Bose–Bose mixture on the kagome bilayer at filling 1/4 + 1/4

Each site of the infinite kagome bilayer (one layer directly above the other) holds any number of bosons a and b, with n = n_a + n_b. A site has 4 in-plane bonds and 1 interlayer bond.
H = −Σ_in-plane K_ij − Σ_interlayer K_ij + Σ u_i, with K_ij = a_i†a_j + ¼b_i†b_j + h.c. and u = 5n_a(n_a − 1) + 5n_b(n_b − 1) + 5n_a n_b.
Bound e, the lowest energy per site at mean density ⟨n_a⟩ = 1/4 and ⟨n_b⟩ = 1/4.

Bounds and percentage ranges are rounded outwards (lower ends down, upper ends up). Gaps and other percentages come from the printed numbers.

Anderson's bound writes H as a sum of overlapping cluster Hamiltonians h, each at least its lowest level. A chemical potential handles the density: replacing u by v = u + 3.09n_a − 0.66n_b shifts e by 0.6075. Each h conserves N = Σ n, so small N can be diagonalized (levels at or near the minimum are rounded down, to certified floors). For the tail of large N, h is bounded by a sum of one-site floors, since K_ij ≤ κ_i + κ_j with κ = n_a + ¼n_b, and minimizing over the composition gives u ≥ (15/4)n² − 5n. Of the coefficients of n_a and n_b, the lower is used for n.
An in-plane bond has h = −K₁₂ + 0.2(v₁ + v₂). On |a, b⟩, |ab, 0⟩ (symmetrized) it is [0.486, −5/4; −5/4, 1.486]. For N = 0…3 the lowest levels, with their (N_a, N_b), are 0, −0.3821 (1, 0), −0.3821 (0, 2), 0.222 (1, 2). For whole n the floor is 0.75n² − 1.382n ≥ n − 1.764 on each end, so h ≥ N − 3.528, which is at least 0.472 from N = 4 on.
An interlayer bond has the same h as an in-plane bond.
So e ≥ −0.6075 + 2 × (−0.3821) + 1/2 × (−0.3821) ≥ −1.563.

For the star of bonds around a site, let h be 0.55u + 1.65n_a at the centre, plus the mean of 0.36u + 1.3n_a + 0.06n_b − 2K over its 4 in-plane neighbours, plus 0.09u + 0.32n_a + 0.02n_b − 0.5K for its interlayer neighbour. For N = 0…6 the lowest levels, with their (N_a, N_b), are 0, −0.313 (1, 0), −0.421 (2, 0), −0.4312 (2, 1), −0.395 (1, 3), −0.302 (1, 4), −0.126 (1, 5), and none is below 0.214 from there to N = 11. For whole n the floor is 2.0625n² − 3.6n ≥ n − 2.5375 on the centre, 0.3375n² − 0.625n ≥ n − 1.9 on each of 4 tips and 0.3375n² − 0.63n ≥ n − 1.91 on one tip, so h ≥ N − 12.0475, which is at least −0.0475 from N = 12 on. The stars add up to H with u replaced by u + 3.27n_a + 0.08n_b, so e ≥ −0.8375 − 0.4312 ≥ −1.269.

Trial states bound e from above. The best Gutzwiller product of one-site states that was found has probabilities P(0), P(1), … ≈ 0.534, 0.433, 0.033, <0.001, … with |⟨a⟩| = 0.47 and |⟨b⟩| = 0.44. From its unrounded amplitudes, on-site energy 0.223 and hopping −1.354 give e ≤ −1.131. Products of clusters of 2 sites, holding all the interlayer bonds, give −1.136. Those of 3 sites, holding 1/2 of the in-plane bonds, give −1.143.

In the table, a cluster's bonds first have equal weights within a class, each with its share of its ends. Then each u, n_a, n_b and bond gets its own weight. The chemical potential is optimized for every entry. Sectors up to the listed N (lower for a row's smaller clusters) are certified one by one, on symmetric states, which hold the lowest level by Perron–Frobenius. Gaps from the reweighted bounds to −1.143 are relative to T = 1.36, the size of the hopping energy in the cluster product.
clusters | sites | N ≤ | states in the largest sector | e ≥ (equal) | e ≥ (reweighted) | gap | seconds
bonds | 2, 2 | 18 | 50 | −1.563 | −1.563 | 31% | 2
pairs of adjacent bonds of one class + interlayer bonds | 3, 2 | 7 | 78 | −1.436 | −1.407 | 19% | 0.5
triangles + interlayer bonds | 3, 2 | 7 | 28 | −1.429 | −1.403 | 19% | 0.3
4-rings | 4 | 8 | 313 | −1.400 | −1.400 | 19% | 0.6
stars | 6 | 12 | 13763 | −1.270 | −1.269 | 9.3% | 16

For the stars, leaving the weights of n or of u unoptimized gives −1.269 or −1.270. With all weights free, also making equivalent sites agree on every P(n) up to n = 4 adds nothing visible. At the reweighted optimum (−1.269) the 6-site cluster has N = 3, and P(n) ≈ 0.528, 0.445, 0.027, <0.001, … on a site of degree 5, against 0.533, 0.435, 0.032, <0.001, … in the cluster product. Thus −1.269 ≤ e ≤ −1.143, and the Gutzwiller bound is too high by 0.88% to 11% of T.

With the hopping scaled by s, using reweighted 4-rings:
s | e ≥ | Gutzwiller e ≤
1/4 | −0.331 | −0.221
1/2 | −0.677 | −0.493
3/4 | −1.034 | −0.800
5/4 | −1.771 | −1.475
3/2 | −2.146 | −1.829
2 | −2.906 | −2.555
As e is concave in s, the true hopping energy at s = 1 is at least (−2.906 + 1.143)/1 = −1.763 and at most (−1.143 + 0.331)/0.75 < −1.082.